Contact forces on a line: energy bounds for ABCD with masses 1 : 1 : 6 : 1

Particles on a continuous line, at zero total momentum, have H = Σpᵢ²/2mᵢ − Σgᵢⱼ δ(xᵢ − xⱼ), with ħ = 1, masses m_A = 1, m_B = 1, m_C = 6 and m_D = 1, and couplings g_AB = 2, g_AC = 0, g_AD = 1, g_BC = 2, g_BD = 1 and g_CD = 1. Bound the bottom E of the spectrum of ABCD, and test its stability.

Bounds given as decimals are rounded outwards (lower ones down, upper ones up), and decimal values of ε down. Percentages come from the printed numbers.

Pairs. If the kinetic energy is shared out as Σaᵢⱼpᵢⱼ², with pᵢⱼ conjugate to xᵢ − xⱼ, each attractive pair contributes at least −g²/4a. With μ the reduced mass, the naive a = 1/(6μ) drops the pairs' overall motion, and Hall and Post's a = (mᵢ + mⱼ)/(2μΣm) does not. Their optimized version also mixes spectators' momenta into each pᵢⱼ (particles are numbered alphabetically). Percentages are gaps to the best upper bound, relative to its size.
The attractive pairs AB, AD, BC, BD and CD get a = (1/3, 1/3, 7/36, 1/3, 7/36) and E ≥ −3 − 3/4 − 36/7 − 3/4 − 9/7 = −153/14 (119%), or a = (2/9, 2/9, 49/108, 2/9, 49/108) and E ≥ −9/2 − 9/8 − 108/49 − 9/8 − 27/49 ≥ −9.506 (90%). With p₁₂ = (p₁ − p₂)/2 − (17/77)p₃ − (1/7)p₄, p₁₄ = (p₁ − p₄)/2 + (1/200)p₂ − (9/200)p₃, p₂₃ = (p₂ − p₃)/2 − (3/37)p₁ − (8/37)p₄, p₂₄ = (p₂ − p₄)/2 + (23/156)p₁ + (25/156)p₃ and p₃₄ = (p₃ − p₄)/2 + (29/124)p₁ + (41/124)p₂, the shares can be a = (0.69537, 0.39016, 0.47823, 0.35646, 0.30439), rounded down, and E ≥ −5.693 (14%).

Orderings. Cut space into the orderings of the particles, and split each contact's g into shares y and y′ for the two orderings that meet there. In one ordering, give the particles numbers u that step up by y from left to right. Completing the squares |∂ᵢΨ + 2mᵢuᵢΨ|², with Σmu shifted to 0, absorbs those shares and leaves the energy ε = −2[Σmu² − (Σmu)²/Σm], so E ≥ min ε. One choice is y = g/2. Another is Barta's, 2mᵢuᵢ = −∂ᵢ ln ψ for ψ = exp(−Σκᵢⱼ|xᵢ − xⱼ|) with κ = μg, and then ε is ψ's local energy. Mirror images are counted together.
Here κ = 1 (AB), 0 (AC), 1/2 (AD), 12/7 (BC), 1/2 (BD) and 6/7 (CD).
ordering | ε for y = g/2 | 2mu from ψ | its ε
ABCD | −82/9 | −3/2, −17/14, 6/7, 13/7 | −3.648
ABDC | −70/9 | −3/2, −17/14, 1/7, 18/7 | −2.424
ACBD | −46/9 | −3/2, −18/7, 31/14, 13/7 | −5.853
ACDB | −2 | −3/2, −18/7, 6/7, 45/14 | −7.210
ADBC | −10 | −3/2, −6/7, −3/14, 18/7 | −2.067
ADCB | −40/9 | −3/2, −6/7, −6/7, 45/14 | −6.720
BACD | −22/9 | −45/14, 1/2, 6/7, 13/7 | −7.077
BADC | −70/9 | −45/14, 1/2, 1/7, 18/7 | −5.853
BCAD | −22/9 | −45/14, 6/7, 1/2, 13/7 | −7.077
BDAC | −2 | −45/14, −6/7, 3/2, 18/7 | −7.210
CABD | −46/9 | −18/7, −3/2, 31/14, 13/7 | −5.853
CBAD | −142/9 | −18/7, 3/14, 1/2, 13/7 | −2.424
Halving is limited by CBAD, where u = (0, 1, 2, 5/2) and E ≥ −2[45/4 − (11/2)²/9] = −142/9 (216%). Barta's choice is limited by ACDB, and gives E ≥ −7.210 (44%).

Best shares. Maximizing min ε, with y + y′ ≥ g at each contact, is a convex problem, whose solution is rounded here. The last column compares its multipliers with the orderings' probabilities in the best one-term trial state, each rounded so that they add up to 1.
ordering | y | ε | probability
ABCD | 0.4, 0.83, 0.75 | −5.148 | 0.128 / 0.136
ABDC | 0.56, 0.74, 0.25 | −5.161 | 0.062 / 0.083
ACBD | 0.46, 1.17, −0.01 | −5.076 | 0.117 / 0.104
ACDB | 0.43, 0.54, 1.01 | −5.146 | 0.082 / 0.068
ADBC | 0.52, 0.26, 0.71 | −5.098 | 0.067 / 0.092
ADCB | 0.36, 0.46, 1.29 | −5.097 | 0.110 / 0.099
BACD | 1.6, −0.18, 0.73 | −5.106 | 0.101 / 0.084
BADC | 1.44, 0.01, 0.27 | −5.075 | 0.052 / 0.052
BCAD | 1.37, 0.18, 0.64 | −5.133 | 0.106 / 0.094
BDAC | 0.98, 0.99, −0.43 | −5.121 | 0.045 / 0.040
CABD | −0.46, 1.62, 0.02 | −5.114 | 0.063 / 0.061
CBAD | 0.63, 0.38, 0.48 | −5.098 | 0.067 / 0.087
So E ≥ −5.161, and with six decimals in y, E ≥ −5.115 (2.3%, 0.1 s).

Upper bounds. The state exp(−Σ c × gap between neighbours) is continuous if each rate c depends only on the two groups that the gap separates, and an ordering then has weight Π1/c, as does its mirror image.
Barta's ψ has c = 3/2 (A|BCD), 45/14 (B|ACD), 18/7 (C|ABD), 13/7 (D|ABC), 19/7 (AB|CD), 57/14 (AC|BD) and 33/14 (AD|BC), and the weighted mean of its unrounded ε gives E ≤ −4.765. Rates (1.8, 2.9, 3.1, 1.9, 3, 3.9, 2.7) give −4.929, and a sum of six such terms gives −4.999 (6.5 s).

Result. The same method bounds the fragments, whose energies are the break-up thresholds. For the whole cluster, −5.115 ≤ E ≤ −4.999. The thresholds obey E(ABC) ≥ −3.071, E(BCD) ≥ −2.940, E(BC) + E(AD) ≥ −1.965 and E(ABD) ≥ −1.884, and the rest are no lower than the last, so ABCD is stable by at least 1.9.